Is there a gap in a weighted Motzkin chain?

Each site of an infinite chain has the states |0⟩, |u⟩, |d⟩, and H = Σhᵢ, where hᵢ acts on 2 consecutive sites as P₁ + P₂ + P₃ + P₄, with orthogonal projectors on
P₁: |0u⟩ − 3|u0⟩
P₂: |d0⟩ − 3|0d⟩
P₃: |00⟩ − 2|ud⟩
P₄: |du⟩
Bound Δ, the infimum of the positive spectrum over all finite defects and domain walls between zero-energy states.

All bounds are rounded outwards (lower ones down, upper ones up). The percentage width comes from the printed bounds, as does the percentage after “at least”, which is rounded down.

The moves conserve the count N(u) − N(d). Up to period 3, the repeating patterns on which no term acts are u and d.

Upper bounds. H maps a finite defect in such patterns only to other shapes and positions of it, and any positive level among these is at least Δ (z is the Bloch phase per step, tried at ±1). A search of hundreds of defects for low levels gave these examples:
- …ddd uuu… cannot move. On it H = 1.
- …uuu 0 uuu… only hops, in steps of 1. On it 10H = 10 − 3z − 3z⁻¹. At z = 1 this is 2/5.
- …ddd 0 uuu… reaches more than 1000 shapes. Keeping 3, 10, 40, 200, 1000 of them, always adding the narrowest neighbour (widths up to 2, 6, 21, 101, 501), and minimizing ⟨H²⟩/⟨H⟩, which ignores zero modes, gives Δ ≤ 0.146, 0.10264, 0.10264, 0.10264, 0.10264.

On 3 sites, h₁+h₂ splits the strings on which it acts into connected classes:
000 0ud u0d ud0: [[4,−4,0,−4], [−4,9,−3,0], [0,−3,18,−3], [−4,0,−3,9]]/10, eigenvalues 0, 9/10, 11/10, 2
00u 0u0 u00 uud udu (and 1 more with this spectrum): [[3,−3,0,0,−4], [−3,10,−3,0,0], [0,−3,11,−4,0], [0,0,−4,8,0], [−4,0,0,0,18]]/10, characteristic polynomial (x − 1)(2500x⁴ − 10000x³ + 12275x² − 4550x + 324), eigenvalues 0.0927, 0.484, 1, 1.52, …
0uu u0u uu0 (and 1 more with this spectrum): [[1,−3,0], [−3,10,−3], [0,−3,9]]/10, eigenvalues 0, 7/10, 13/10
0du d0u du0: [[19,−3,0], [−3,2,−3], [0,−3,19]]/10, eigenvalues 1/10, 19/10, 2
duu (and 1 more with this spectrum): 1

Lower bounds. Let εₘ be the least nonzero level of m consecutive terms with open ends. Terms more than 1 apart commute, so their products are ≥ 0, and ‖h‖ ≤ 1. Squaring the block and adding its translates, as Knabe did, then gives Δ ≥ (mεₘ − 1)/(m − 1), which no length below makes positive. More flexibly, a semidefinite program makes Σᵢⱼhᵢhⱼ/(m − |i − j|) − γΣhᵢ/m + Y⊗1 − 1⊗Y ≥ 0 on the block, where Y acts on the excited states of m − 1 terms, within each class of strings that they connect. Over all translates Y cancels and only distant products are missing, so H² ≥ γH and Δ ≥ γ.
m | largest matrix | εₘ ≥ | in the class of | unknowns in Y | γ | seconds
2 | 5 | 0.0926 | 00u | 4 | fails (≈ −0.81) | 0.02
3 | 12 | 0.0200 | 0000 | 50 | fails (≈ −0.13) | 0.04
4 | 30 | 0.0378 | 00000 | 371 | 0.0888 | 0.2
5 | 76 | 0.0529 | 000000 | 2625 | 0.10217 | 4
6 | 196 | 0.0688 | 0000000 | – | not run | 0.1

What mattered at m = 4. Each version of that inequality is limited by a worst block state (uncertified), whose products at distance 0, 1, … add up to about the best γ, in units of its energy.
version | % of its energy in the leading parts of h | products by distance | γ
Y = 0 | P₃: 50, P₄: 48, P₁: 1, P₂: 1 | 1.000, −1.209, ≈0, ≈0 | none
no products beyond distance 1 | P₄: 51, P₃: 45, P₁: 2, P₂: 2 | 1.000, −1.348 | none
full | P₄: 55, P₃: 42, P₁: 2, P₂: 2 (100% in all before rounding) | 1.0000, −1.2528, 0.3121, 0.0296 | 0.0888

So 0.10217 ≤ Δ ≤ 0.10264, a width of 0.46% of the upper bound. The level ε₆ ≤ 0.0689, with 4, 19, 27, 27, 19, 4% of its energy on successive terms, lies at least 32% below Δ: the ends put it inside the bulk gap.